Ising star of five spins with a mode that stretches one bond and shortens another

With Pauli matrices X, Y, Z, and no cut-off on the quanta, whose energy is the unit,
H = h + a†a + gV(a + a†), g = 0.8,
h = X₁ + X₂ + X₃ + X₄ + X₅ + 0.25(Z₁Z₂ + Z₁Z₃ + Z₁Z₄ + Z₁Z₅),
V = −Z₁Z₂ + Z₁Z₅.
Enclose the lowest energy E.

Bounds are rounded outwards (lower ones down, upper ones up). Gaps come from the printed numbers.

h has the lowest level −5.063. With |A|² = A†A, dropping |a + gV|² leaves h − 0.64V² ≥ −6.697, where
V² = 2 − 2Z₂Z₅.
The bound ignores the commutators
C = [h, V] = 2i(Y₁Z₂ + Z₁Y₂ − Y₁Z₅ − Z₁Y₅),
D = [V, C] = −8X₁ − 4(X₂ + X₅) + 8X₁Z₂Z₅,
C†C = 16 + 8(X₁X₂ + X₁X₅ − Y₂Y₅ − Z₂Z₅).

Eigenstates have ⟨[H, Va]⟩ = ⟨(C − V)a − gV²⟩ = 0. Adding cg times this and its adjoint turns the square into |a + g(1 − c)V − gcC|², and leaves h − g²[(1 + c²)V² − c(1 − c)D + c²C†C]. Its lowest level, a lower bound on E for any c, is at least −6.180 at c = 0.05, −5.835 at 0.1, −5.666 at 0.15, −6.159 at 0.2 and −6.953 at 0.25 (near the best of eleven values tried, 10 ms in all). For c = 0.15 the operator is
h − 0.6544V² + 0.0816D − 0.0144C†C = −1.5392 + 0.3472X₁ + 0.6736(X₂ + X₅) + X₃ + X₄ − 0.1152(X₁X₂ + X₁X₅ − Y₂Y₅) + 0.25(Z₁Z₂ + Z₁Z₃ + Z₁Z₄ + Z₁Z₅) + 1.424Z₂Z₅ + 0.6528X₁Z₂Z₅.

The adiabatic bound works with the coordinate q = (a + a†)/2 instead. The zero-point energy of an oscillator of frequency κ gives a†a ≥ (1 − κ²)q² − (1 − κ)/2, and what is left can be minimized at each q. The lowest level of h + 1.6qV is concave in q, so it lies above its chords, and its slope is at most 3.2 in size. At q = 0, ±0.25, …, ±2 it is at least −5.063, −5.142, −5.378, −5.761, −6.267, −6.862, −7.518, −8.214, −8.937. With κ = 0.15 the worst piece is −3.582 − 2.624q + 0.9775q² − 0.425, at q ≈ 1.342, so E ≥ −5.768. A finer and wider grid gives −5.763 at κ = 0.15, and a coherent state at q = 1.25 gives E ≤ −5.299.

Ritz gives −5.317 with 1 quantum, −5.415 with 2, −5.507 with 4 and −5.53599 with 8. From below, E ≥ x if every 32×32 pivot Fₙ = h + n − x − (n + 1)g²VFₙ₊₁⁻¹V is positive, where a completed square shows Fₙ ≥ n/2 for large n. With that and Ritz at 25 quanta, E is in [−5.5363467, −5.5363466] (70 ms). Relative to the shift from h's level (≈ 0.473) the gaps are 245% (square), 27% (commutator) and 48% (adiabatic).

uncertified means | h | V² | D | C†C
lowest level at c = 0 | −4.74 | 3.06 | 18.81 | 29.28
at c = 0.15 | −4.87 | 2.76 | 17.73 | 30.11
Ritz state, with ⟨a†a⟩ ≈ 0.77 | −4.26 | 2.85 | 12.14 | 30.52

As g varies, with the lower bounds on the left:
g | square | commutator (c) | adiabatic (κ) | E | coherent state
0.2 | −5.143 | −5.092 (0.15) | −5.085 (0.96) | [−5.080, −5.079] | −5.062
0.4 | −5.402 | −5.185 (0.15) | −5.154 (0.82) | [−5.133, −5.132] | −5.062
0.6 | −5.895 | −5.361 (0.15) | −5.293 (0.55) | [−5.247, −5.246] | −5.062
0.8 | −6.697 | −5.666 (0.15) | −5.763 (0.15) | [−5.537, −5.536] | −5.299
1.2 | −9.421 | −8.262 (0.05) | −8.559 (0.05) | [−8.086, −8.085] | −8.068
1.6 | −13.649 | −12.693 (0.03) | −12.934 (0) | [−12.437, −12.436] | −12.430